Ground-state bootstrap of coupled anharmonic modes

On the whole of ℝ³, with ħ = 1, H = ½(p_x² + p_y² + p_z²) + V and
  V = x⁴ + y² + y⁴ + 0.5z² + 0.1z⁴ + 0.5xz² − 0.1yz − yz².
Bound the ground energy E₀ on both sides.

Bounds, including derived ones, are rounded outwards (lower ones down, upper ones up). Widths, growth factors and percentages come from the printed numbers.

The partial derivatives of V are
  V_x = 4x³ + 0.5z²
  V_y = 4y³ − z² + 2y − 0.1z
  V_z = 0.4z³ + xz − 2yz − 0.1y + z
Stationarity, ⟨[H, O]⟩ = 0, gives
  O = xp_x: ⟨p_x²⟩ = 4⟨x⁴⟩ + 0.5⟨xz²⟩
  O = yp_y: ⟨p_y²⟩ = 4⟨y⁴⟩ − ⟨yz²⟩ + 2⟨y²⟩ − 0.1⟨yz⟩
  O = zp_z: ⟨p_z²⟩ = 0.4⟨z⁴⟩ + ⟨xz²⟩ − 2⟨yz²⟩ − 0.1⟨yz⟩ + ⟨z²⟩
  O = p_x: 4⟨x³⟩ + 0.5⟨z²⟩ = 0
  O = p_y: 4⟨y³⟩ − ⟨z²⟩ + 2⟨y⟩ − 0.1⟨z⟩ = 0
So E₀ = ⟨ε⟩, with ε = 3x⁴ + 3y⁴ + 0.3z⁴ + 1.25xz² − 2.5yz² + 2y² − 0.2yz + z².

Every state has ⟨O†O⟩ ≥ 0, and the ground state also has ⟨O†[H, O]⟩ ≥ 0, as O cannot lower its energy. For O = ∂_x + W, with a polynomial W, these are ⟨P⟩ ≥ 0 and ⟨N⟩ ≥ 0, where
  P = xV_x + W² − W_x, N = ½V_xx − 2WV_x + 0.5|∇W|², and likewise in the other variables.

From below:
  O = ∂_x − 0.04 + 1.2x − 0.02y − 0.18x² + 0.09xy + 0.01xz + 0.18y² + 0.01yz + 0.24z²: P₁ = 4.0324x⁴ − 0.0324x³y − 0.0036x³z − 0.0567x²y² − 0.0018x²yz − 0.0863x²z² + 0.0324xy³ + 0.0054xy²z + 0.0434xyz² + 0.0048xz³ + 0.0324y⁴ + 0.0036y³z + 0.0865y²z² + 0.0048yz³ + 0.0576z⁴ − 0.432x³ + 0.2232x²y + 0.024x²z + 0.4284xy² + 0.0236xyz + 1.076xz² − 0.0072y³ − 0.0004y²z − 0.0096yz² + 1.4544x² − 0.0552xy − 0.0008xz − 0.014y² − 0.0008yz − 0.0192z² + 0.264x − 0.0884y − 0.01z − 1.1984
  O = ∂_y − 0.01 + 0.02x + 1.7y − 0.04z − 0.07x² − 0.13xy + 0.23y² + 0.02yz − 0.37z²: P₂ = 0.0049x⁴ + 0.0182x³y − 0.0153x²y² − 0.0028x²yz + 0.0518x²z² − 0.0598xy³ − 0.0052xy²z + 0.0962xyz² + 4.0529y⁴ + 0.0092y³z − 0.1698y²z² − 0.0148yz³ + 0.1369z⁴ − 0.0028x³ − 0.2432x²y + 0.0056x²z − 0.4328xy² + 0.0112xyz − 0.0148xz² + 0.782y³ + 0.0496y²z − 2.2596yz² + 0.0296z³ + 0.0018x² + 0.0706xy − 0.0016xz + 4.8854y² − 0.2364yz + 0.009z² + 0.1296x − 0.494y − 0.0192z − 1.6999
  O = ∂_z + 0.01 + 0.01x − 0.04y + z − 0.02x² − 0.01xy + 0.21xz − 0.05y² − 0.35yz − 0.01z²: P₃ = 0.0004x⁴ + 0.0004x³y − 0.0084x³z + 0.0021x²y² + 0.0098x²yz + 0.0445x²z² + 0.001xy³ − 0.014xy²z − 0.1468xyz² − 0.0042xz³ + 0.0025y⁴ + 0.035y³z + 0.1235y²z² + 0.007yz³ + 0.4001z⁴ − 0.0004x³ + 0.0014x²y − 0.0358x²z − 0.0002xy² − 0.0438xyz + 1.4198xz² + 0.004y³ − 0.072y²z − 2.6992yz² − 0.02z³ − 0.0003x² − 0.001xy + 0.0242xz + 0.0006y² − 0.187yz + 1.9998z² − 0.2098x + 0.3492y + 0.04z − 0.9999
  ε − 0.5P₁ − 0.5P₂ − 0.5P₃ = 0.98115x⁴ + 0.0069x³y + 0.006x³z + 0.03495x²y² − 0.0026x²yz − 0.005x²z² + 0.0132xy³ + 0.0069xy²z + 0.0036xyz² − 0.0003xz³ + 0.9561y⁴ − 0.0239y³z − 0.0201y²z² + 0.0015yz³ + 0.0027z⁴ + 0.2176x³ + 0.0093x²y + 0.0031x²z + 0.0023xy² + 0.0045xyz + 0.0095xz² − 0.3894y³ + 0.0114y²z − 0.0158yz² − 0.0048z³ − 0.72795x² − 0.0072xy − 0.0109xz − 0.436y² + 0.0121yz + 0.0052z² − 0.0919x + 0.1166y − 0.0054z + 1.9491
This is 1.66 plus a sum of squares, whose exact Gram matrix has size 10.
Hence E₀ ≥ 1.66.

From above:
  O = ∂_x + 3.3x: N₄ = −26.4x⁴ − 3.3xz² + 6x² + 5.445
  O = ∂_y + 3.7y: N₅ = −29.6y⁴ + 7.4yz² − 8.8y² + 0.74yz + 7.845
  O = ∂_z + 2z: N₆ = −1.6z⁴ − 4xz² + 8yz² + 0.4yz − 3.4z² + 0.5x − y + 2.5
  −ε − 0.13N₄ − 0.12N₅ − 0.22N₆ − 0.02V_x + 0.03V_y = 0.432x⁴ + 0.552y⁴ + 0.052z⁴ − 0.08x³ + 0.059xz² + 0.12y³ − 0.148yz² − 0.78x² − 0.944y² + 0.0232yz − 0.292z² − 0.11x + 0.28y − 0.003z − 2.19925
This equals −3.66 + vᵀGv, where the positive pivots of G's Gaussian elimination show that it is a sum of squares:
  v = (z², y², x², z, y, x, 1), G = [0.052, 0, 0, 0, −0.074, 0.0295, −0.15; 0, 0.552, 0, 0, 0.06, 0, −0.56; 0, 0, 0.432, 0, 0, −0.04, −0.42; 0, 0, 0, 0.008, 0.0116, 0, −0.0015; −0.074, 0.06, 0, 0.0116, 0.176, 0, 0.14; 0.0295, 0, −0.04, 0, 0, 0.06, −0.055; −0.15, −0.56, −0.42, −0.0015, 0.14, −0.055, 1.46075], pivots ≈ 0.052, 0.55, 0.43, 0.0080, 0.047, 0.0023, 0.049
Hence E₀ ≤ 3.66.

Give weight 1 to x, y and z and weight 2 to each momentum. Both conditions, for all O up to a total weight, and stationarity, for products of two such O, form a semidefinite program in the moments. Its least and greatest ⟨H⟩ bound E₀, and its duals are checked exactly. The width between the bounds is relative to the zero-point energy, E₀ − min V ≈ 2.09.

constraints | free moments | lower | upper | width | seconds
⟨V⟩ with position moments only | 34 | −0.0001 | none | — | 0.03
weight 2, without ⟨O†[H, O]⟩ ≥ 0 | 28 | 1.75 | none | — | 0.04
weight 2 (13 operators) | 46 | 1.75 | 3.25 | 0.72 | 0.09
weight 3 (32 operators) | 134 | 2.0883 | 2.157 | 0.033 | 2
weight 4 (71 operators) | 263 | 2.094106 | 2.09513 | 4.9×10⁻⁴ | 28

Trial states give E₀ ≤ 2.126 (Hartree product) and E₀ ≤ 2.094164 (24 oscillator states a variable). The bootstrap's upper bound passes the first at weight 4.

With constraints left out at weight 3, each bound's distance from the opposite end of the best interval, [2.094106, 2.094164], grows by the factor in brackets:

restriction | lower | upper
momenta appear in no product | 2.080 (×2.4) | 3.09 (×16)
no O above weight 2 mixes variables | 2.0854 (×1.5) | 2.33 (×3.8)
no O above weight 2 mixes three variables | 2.0882 (×1.0) | 2.157 (×1.0)
⟨O†[H, O]⟩ ≥ 0 only to weight 2, stationarity kept | 1.75 (×59) | 3.25 (×18)
⟨O†O⟩ only to weight 2 | 1.75 (×59) | 3.11 (×16)

The same constraints bound other means. The further columns are uncertified.

mean of | certified at weight 3 | a loose optimum at weight 2, without ⟨O†[H, O]⟩ ≥ 0 | Hartree product state
x | [−0.110, −0.071] | −0.059 | −0.075
y | [0.105, 0.128] | 0.10 | 0.098
z | [0.003, 0.058] | 0.044 | 0.0080
x² | [0.283, 0.311] | 0.41 | 0.29
y² | [0.245, 0.267] | 0.31 | 0.24
z² | [0.50, 0.61] | 0.57 | 0.45
xz | [−0.032, 0.013] | −0.014 | −0.00059
yz | [−0.001, 0.040] | 0.028 | 0.00078
x⁴ | [0.232, 0.256] | 0.17 | 0.23

The covariance of x and z is in [−0.032, 0.020], which leaves its sign open. The variance of y is at least 0.228, so the dipole sum rule makes its polarizability at least 4 × 0.228² ≥ 0.207. A Gaussian with variances 0.27, 0.23 and 0.44, centred at (−0.07, 0.09, 0.01), gives E₀ ≤ 2.1483, above the best upper bound by 2.6% of the zero-point energy.